Zero-point isotope shift between ²⁴Mg²⁷Al and ²⁶Mg²⁷Al

The ²Π state of ²⁴Mg²⁷Al, not rotating and with electron spin ignored, is modelled in cm⁻¹ on the whole line by

H = −3.83683 d²/dx² + V, V = 2383y² + 250y³ − 140y⁴ − 120y⁵, y = 1 − e⁻ˣ < 1.

Here x = 1.7(r − 2.897) for a bond length r in Å, and the reduced mass 12.6976 u gives the kinetic coefficient K = 3.83683. V was fitted to CCSD(T)/def2-TZVPP energies from 2.60 to 3.64 Å (rms error 0.3 cm⁻¹ about its unrounded minimum) and made to keep a single well outside that range; the rounded numbers define H.

For ²⁶Mg²⁷Al (reduced mass 13.2363 u) V is the same and K = 3.68068. With E(K) the lowest eigenvalue, bound Δ = E(3.83683) − E(3.68068), and the rms spread of r in ²⁴Mg²⁷Al. All claims are about this model, not about experiment.

Bounds, including derived ones and any figure marked "at least", are rounded outwards (lower ones down, upper ones up). Percentages of Δ come from the printed bounds, and ⟨V⟩ is the printed upper bound less the kinetic energy.

Sturm's theorem gives V ≥ 2099.7(y + 0.0046)² − 0.365, a Morse curve, so at each K used below

E(K) ≥ 1.0046√(2099.7K) − K/4 − 0.365.

This is 88.84 for ²⁴Mg²⁷Al and 87.03 for ²⁶Mg²⁷Al. The state exp(−px − be⁻ˣ) has kinetic energy Kp/2. For ²⁴Mg²⁷Al, p = 24.38 and b = 24.8 give 46.7710 and ⟨V⟩ ≈ 47.8055, so E ≤ 94.5765, with energy variance 3.148. For ²⁶Mg²⁷Al, p = 24.88 and b = 25.3 give 45.7877 and ⟨V⟩ ≈ 46.8652, so E ≤ 92.6529, with energy variance 2.919. From V ≥ 2120(y + 0.012)² − 3, the next levels are at least 262.1 and 256.9. Temple's inequality subtracts 3.148/167.52 and 2.919/164.25, leaving the lower bounds 94.5577 and 92.6351.

Subtracting gives −4 ≤ Δ ≤ 8 with the Morse bound, which does not even fix the sign. But H is linear in K, so E(K) is concave, and the slope Δ/0.15615 lies between those of chords reaching a distance h further out on either side, to fictitious masses. Errors in E are then multiplied by 0.15615/h, while curvature costs more as h grows. With h = 2, the Morse formula gives E(5.83683) ≥ 109.39 and E(1.68068) ≥ 58.89, so

(109.39 − 94.5765)/2 ≤ Δ/0.15615 ≤ (92.6529 − 58.89)/2, or 1.1 ≤ Δ ≤ 2.7.

The table repeats this with three grades of bound on E, each also calculated at the fictitious masses. The last multiplies the trial state by a sextic in y (4 ms per mass), which gives [94.5714516, 94.5714520] and [92.6479932, 92.6479936] for the two real ones.

Δ from | Morse | Temple | Temple, 7 functions
subtraction | [−4, 8] | [1.904, 1.942] | [1.9234580, 1.9234588]
h = 2 | [1.1, 2.7] | [1.69, 2.33] | [1.69, 2.33]
h = 0.6 | [0.2, 3.4] | [1.82, 2.04] | [1.83, 2.04]
h = 0.1 | [−8, 11] | [1.86, 1.99] | [1.890, 1.958]
h = 0.04 | [−21, 24] | [1.82, 2.03] | [1.898, 1.950]
h = 0.007 | [−127, 128] | [1.47, 2.34] | [1.902, 1.946]

With the Morse bound, chords at h = 2 narrow the width from 624% of Δ to 83%. With Temple's, subtraction (2.0% of Δ) beats the best chords (6.8%, at h = 0.1). With 7 functions, subtraction (4.2×10⁻⁵% of Δ) beats the best chords (2.3%, at h = 0.007). The table's best ends give 1.9234580 ≤ Δ ≤ 1.9234588 cm⁻¹. The harmonic rule √2383·(√3.83683 − √3.68068) = 1.96596 is too high by at least 0.042; less the Morse term 0.15615/4 it is 1.92692, too high by at least 0.0034.

The slope dE/dK is ⟨−d²/dx²⟩. Chords to K = 3.83683 ± 0.004, with 11 functions, put it between 12.1853 and 12.1919, so Heisenberg's inequality gives Var x ≥ 1/(4·12.1919). In the other direction, the sum rule Σₙ(Eₙ − E₀)|x₀ₙ|² = 3.83683 gives Var x ≤ 3.83683/(E₁ − E₀). From V ≥ 2150(y + 0.02)² − 8, E₂ ≥ 431, and Lehmann's method with 10 functions proves E₁ − E₀ ≥ 183.919. Dividing by the scale 1.7 Å⁻¹, the rms spread of r in ²⁴Mg²⁷Al lies in [8.423, 8.497] pm. A grid solution has 8.460 pm, with 1.7% of the sum rule beyond n = 1 (both uncertified). The harmonic value 8.3320 pm is too low by at least 0.091 pm.

Gaps and ratios use the printed bounds unless stated. Intermediate decimals and uncertified values are each rounded from full precision, but the Morse term is subtracted from the harmonic rule as printed.